The critical coupling of a confined well in five dimensions

(a) A particle in five dimensions is kept in r < 1, with ∂ψ/∂n = −ψ at r = 1. It has H = p² − λv, with ħ = 1 and v = 1. Enclose the coupling λ₁ above which it has a negative level.
(b) Enclose the coupling λ₁ above which it has a negative level with angular momentum ℓ = 1. The rest is as in (a).
(c) Enclose the coupling λ₁ above which it has a negative level with angular momentum ℓ = 3. The rest is as in (a).

Bounds are rounded outwards (lower ones down, upper ones up), and β is rounded up. Gaps and percentages come from the rounded numbers as printed.

(a) The lowest state f is radial. Here ∇²f = f″ + 4f′/r, with weight r⁴. The wall sets f′(1) = −f(1). Let G invert f ↦ −∇²f; here Grⁿ = (n + 3 − rⁿ⁺²)/((n + 2)(n + 5)). Then 1/λ₁ is the top eigenvalue of the positive Birman–Schwinger operator K = Gv. The trace of K is (Gv)(0) = 3/10, so λ₁ ≥ 10/3 > 3.333333.

For f > 0 and g = Kf, −∇²g = vf, so Barta's inequality and the Rayleigh quotient of g give inf f/g ≤ λ₁ ≤ ∫vfg/∫vg². Integrals use ∫rⁿ = 1/(n + 5) with the weight.

With f = 1, vf = 1 and g = (1/10)h, where h = 3 − r².
  (3 − r²)(f/g − 10/3) = 10r²/3 ≥ 0
  ∫vfh = 3/5 − 1/7 = 16/35
  ∫vh² = 9/5 − 6/7 + 1/9 = 332/315
So λ₁ ≥ 10/3 > 3.333333 and λ₁ ≤ 10·(16/35)/(332/315) = 360/83 < 4.337350.

With f = 3 − r², vf = 3 − r² and g = (1/140)h, where h = 101 − 42r² + 5r⁴.
  (101 − 42r² + 5r⁴)(f/g − 83/20) = 17/20 + 343r²/10 − 83r⁴/4 = r²(343/10 − 83r²/4) + 17/20 ≥ 0
  ∫vfh = 303/5 − 227/7 + 19/3 − 5/11 = 39328/1155
  ∫vh² = 10201/5 − 1212 + 2774/9 − 420/11 + 25/13 = 7079552/6435
So λ₁ ≥ 83/20 = 4.15 and λ₁ ≤ 140·(39328/1155)/(7079552/6435) < 4.333020.

By the trace, K's other eigenvalues are at most 3/10 − 55309/239655 ≤ 0.07 = β. This f has ∫vf² = 9/5 − 6/7 + 1/9 = 332/315, and Temple's inequality for K gives λ₁ ≥ (∫vfg − β∫vf²)/(∫vg² − β∫vfg) = (9832/40425 − 0.07·(332/315))/(442472/7882875 − 0.07·(9832/40425)) > 4.332824.

So 4.332824 ≤ λ₁ ≤ 4.333020, a gap of 0.0045% of λ₁ itself. Numerically (uncertified) λ₁ ≈ 4.3329586. On the same scale the lower bounds 3.333333, 3.333333, 4.150000 and 4.332824 miss it by 23%, 23%, 4.2% and 0.0031%, and the upper bounds 4.337350 and 4.333020 by 0.10% and 0.0014%.

(b) Writing ψ = rYf(r), with Y a spherical harmonic, makes f a radial function in 7 dimensions, with ∇²f = f″ + 6f′/r and weight r⁶. The wall sets f′(1) = −2f(1). Let G invert f ↦ −∇²f; here Grⁿ = ((n + 4)/2 − rⁿ⁺²)/((n + 2)(n + 7)). The trace of K is (Gv)(0) = 1/7, so λ₁ ≥ 7.

Integrals use ∫rⁿ = 1/(n + 7) with the weight.

With f = 1, vf = 1 and g = (1/14)h, where h = 2 − r².
  (2 − r²)(f/g − 7) = 7r² ≥ 0
  ∫vfh = 2/7 − 1/9 = 11/63
  ∫vh² = 4/7 − 4/9 + 1/11 = 151/693
So λ₁ ≥ 7 and λ₁ ≤ 14·(11/63)/(151/693) = 1694/151 < 11.2186.

With f = 2 − r², vf = 2 − r² and g = (1/252)h, where h = 51 − 36r² + 7r⁴.
  (51 − 36r² + 7r⁴)(f/g − 79/8) = 3/8 + 207r²/2 − 553r⁴/8 = r²(207/2 − 553r²/8) + 3/8 ≥ 0
  ∫vfh = 102/7 − 41/3 + 50/11 − 7/13 = 14750/3003
  ∫vh² = 2601/7 − 408 + 2010/11 − 504/13 + 49/15 = 1663604/15015
So λ₁ ≥ 79/8 = 9.875 and λ₁ ≤ 252·(14750/3003)/(1663604/15015) < 11.1716.

By the trace, K's other eigenvalues are at most 1/7 − 415901/4646250 ≤ 0.054 = β. This f has ∫vf² = 4/7 − 4/9 + 1/11 = 151/693, and Temple's inequality for K gives λ₁ ≥ (∫vfg − β∫vf²)/(∫vg² − β∫vfg) = (7375/378378 − 0.054·(151/693))/(415901/238378140 − 0.054·(7375/378378)) > 11.1599.

So 11.1599 ≤ λ₁ ≤ 11.1716, a gap of 0.10% of λ₁ itself. Numerically (uncertified) λ₁ ≈ 11.16959. On the same scale the lower bounds 7.0000, 7.0000, 9.8750 and 11.1599 miss it by 37%, 37%, 12% and 0.087%, and the upper bounds 11.2186 and 11.1716 by 0.44% and 0.018%.

(c) Writing ψ = r³Yf(r), with Y a spherical harmonic, makes f a radial function in 11 dimensions, with ∇²f = f″ + 10f′/r and weight r¹⁰. The wall sets f′(1) = −4f(1). Let G invert f ↦ −∇²f; here Grⁿ = ((n + 6)/4 − rⁿ⁺²)/((n + 2)(n + 11)). The trace of K is (Gv)(0) = 3/44, so λ₁ ≥ 44/3 > 14.66.

Integrals use ∫rⁿ = 1/(n + 11) with the weight.

With f = 1, vf = 1 and g = (1/44)h, where h = 3 − 2r².
  (3 − 2r²)(f/g − 44/3) = 88r²/3 ≥ 0
  ∫vfh = 3/11 − 2/13 = 17/143
  ∫vh² = 9/11 − 12/13 + 4/15 = 347/2145
So λ₁ ≥ 44/3 > 14.66 and λ₁ ≤ 44·(17/143)/(347/2145) = 11220/347 < 32.34.

With f = 3 − 2r², vf = 3 − 2r² and g = (1/572)h, where h = 73 − 78r² + 22r⁴.
  (73 − 78r² + 22r⁴)(f/g − 47/2) = 1/2 + 689r² − 517r⁴ = r²(689 − 517r²) + 1/2 ≥ 0
  ∫vfh = 219/11 − 380/13 + 74/5 − 44/17 = 35129/12155
  ∫vh² = 5329/11 − 876 + 9296/15 − 3432/17 + 484/19 = 2759573/53295
So λ₁ ≥ 47/2 = 23.5 and λ₁ ≤ 572·(35129/12155)/(2759573/53295) < 31.93.

So 23.50 ≤ λ₁ ≤ 31.93, a gap of 26% of λ₁ itself. Numerically (uncertified) λ₁ ≈ 31.885. On the same scale the lower bounds 14.66, 14.66 and 23.50 miss it by 54%, 54% and 26%, and the upper bounds 32.34 and 31.93 by 1.4% and 0.14%.